A particle in a polyomino of 15 squares with three partitions

· A B · ·
· C D E ·
F G H I J
K L M N O

A to O are unit squares. Walls of zero thickness stand between D and E, between I and J and between I and N. Bound the lowest eigenvalue λ of the continuum −∇² in the lettered region, with ψ = 0 on its walls. Which shared edges matter most to the lower bound?

Bounds are rounded outwards (lower ones down, upper ones up). Gaps and losses come from the printed bounds.

Enlarging the region lowers λ, so the enclosing 5×4 box gives λ ≥ π²(1/25 + 1/16) ≥ 1.011. Rounding it into a disc of the same area 15 also lowers it (Faber–Krahn), so λ ≥ 2.4048²π/15 ≥ 1.211. Along a wall-to-wall chord of length ℓ, the kinetic energy is at least π²/ℓ² per unit probability. Summed over the axis-parallel chords through a point, 1/ℓ² is 1/25 + 1/16 = 41/400 in L and M; 1/16 + 1/16 = 1/8 in G and H; 1/25 + 1/4 = 29/100 in K and O; 1/16 + 1/4 = 5/16 in A, B, C, D, F and I; 1/25 + 1 = 26/25 in N; 1/4 + 1 = 5/4 in E and J. So λ ≥ 41π²/400 ≥ 1.011.

The inscribed 2×4 rectangle ABCDGHLM gives λ ≤ 5π²/16 ≤ 3.085. A better trial state mixes the normalized ground states of three rectangles, each extended by zero: u₁ on ABCDGHLM (2×4, level 3.085), u₂ on FGHKLM (3×2, level 3.565) and u₃ on FGHI (4×1, level 10.49). Where they overlap, (∫uᵢuⱼ, ∫∇uᵢ·∇uⱼ) is (0.486, 0.834) for u₁u₂; (0.491, 0.607) for u₁u₃; (0.534, 1.65) for u₂u₃. These are rounded to the safe side, and ψ = 10u₁ + 6u₂ + u₃ has ∫ψ² ≥ 211.548 and ∫|∇ψ|² ≤ 579.35, so λ ≤ 2.739.

Hersch's method gives each shared edge its own number p, and adds p∫ψ² over that edge to the energy on one side and −p∫ψ² on the other, which changes nothing in total. Each square then separates into intervals with these Robin coefficients at their ends (∞ at walls), and λ is at least the lowest square's level. The table gives each interval's two coefficients and its ground state, with rounded constants and coordinates measured within the square, and adds up the exact levels, each rounded down.

square | x ends: ground state | y ends: ground state | level ≥
A | (∞, 0): sin(πx/2) | (−1.1, ∞): sinh(0.553(1−y)) | 2.467 − 0.307 = 2.160
B | (0, ∞): cos(πx/2) | (−1.1, ∞): sinh(0.553(1−y)) | 2.467 − 0.307 = 2.160
C | (∞, 0): sin(πx/2) | (−0.7, 1.1): sinh(0.572(1−y) + 0.58) | 2.467 − 0.328 = 2.139
D | (0, ∞): cos(πx/2) | (−0.7, 1.1): sinh(0.572(1−y) + 0.58) | 2.467 − 0.328 = 2.139
E | (∞, ∞): sin(πx) | (−2.8, ∞): sinh(2.78(1−y)) | 9.869 − 7.720 = 2.149
F | (∞, −1.3): sinh(0.978x) | (0.5, ∞): sin(1.84(1−y)) | −0.956 + 3.373 = 2.417
G | (1.3, 0.1): cos(1.01x − 0.91) | (0.5, 0.7): cos(1.04y − 0.45) | 1.018 + 1.082 = 2.100
H | (−0.1, 2): sin(1.01(1−x) + 0.47) | (0.6, 0.7): cos(1.08y − 0.51) | 1.011 + 1.168 = 2.179
I | (−2, ∞): sinh(1.92(1−x)) | (∞, 2.8): sin(2.43y) | −3.668 + 5.892 = 2.224
J | (∞, ∞): sin(πx) | (−2.8, ∞): sinh(2.78(1−y)) | 9.869 − 7.720 = 2.149
K | (∞, −0.7): sin(0.921x) | (∞, −0.5): sin(1.17y) | 0.847 + 1.358 = 2.205
L | (0.7, 0.2): cos(0.889x − 0.67) | (∞, −0.5): sin(1.17y) | 0.789 + 1.358 = 2.147
M | (−0.2, 2.7): sin(1.02(1−x) + 0.36) | (∞, −0.6): sin(1.05y) | 1.033 + 1.108 = 2.141
N | (−2.7, 2): cosh(2.70(1−x) + 0.95) | (∞, ∞): sin(πy) | −7.310 + 9.869 = 2.559
O | (−2, ∞): sinh(1.92(1−x)) | (∞, 2.8): sin(2.43y) | −3.668 + 5.892 = 2.224

Hence λ ≥ 2.100, set by G. Subdividing tightens this. Each row below uses the optimal p on its grid for the lower bound, and Rayleigh–Ritz with piecewise biquadratic functions for the upper one. Graded parts grow as 1:3:5:… from both ends.

parts per side | numbers p | functions | lower | upper | gap/upper | time
1 | 18 | 37 | 2.156 | 2.409 | 11% | 7 ms
2 equal | 96 | 193 | 2.221 | 2.375 | 6.5% | 20 ms
4 equal | 432 | 865 | 2.276 | 2.358 | 3.5% | 50 ms
8 equal | 1824 | 3649 | 2.309 | 2.351 | 1.8% | 0.2 s
8 graded | 1824 | 3649 | 2.326 | 2.345 | 0.81% | 0.3 s
16 graded | 7488 | 14977 | 2.3375 | 2.3432 | 0.24% | 0.8 s

The certificate's 2.100 closes 79% of the gap between Faber–Krahn's 1.211 and the upper bound 2.3432.

The undivided squares give 2.156 with optimal p. Here one edge at a time is held at p = 0, a plain Neumann cut, and the others are re-optimized.

edge | size of its best p | λ ≥ | loss
H–I | 2.02 | 1.820 | 0.336
F–G | 1.36 | 1.877 | 0.279
C–G | 0.74 | 1.991 | 0.165
M–N | 2.77 | 2.030 | 0.126
H–M | 0.64 | 2.039 | 0.117
D–H | 0.64 | 2.042 | 0.114
E–I | 2.80 | 2.070 | 0.086
G–L | 0.48 | 2.071 | 0.085
B–D | 1.11 | 2.105 | 0.051
A–C | 1.10 | 2.107 | 0.049
K–L | 0.74 | 2.113 | 0.043
F–K | 0.47 | 2.141 | 0.015
G–H | 0.11 | 2.148 | 0.008
L–M | 0.13 | 2.153 | 0.003

No other edge costs more than the last row. The largest p, 2.80 at E–I (tied with one other), isn't the most needed: its two squares hold 0.8% of the best trial state, and those of H–I hold 23%.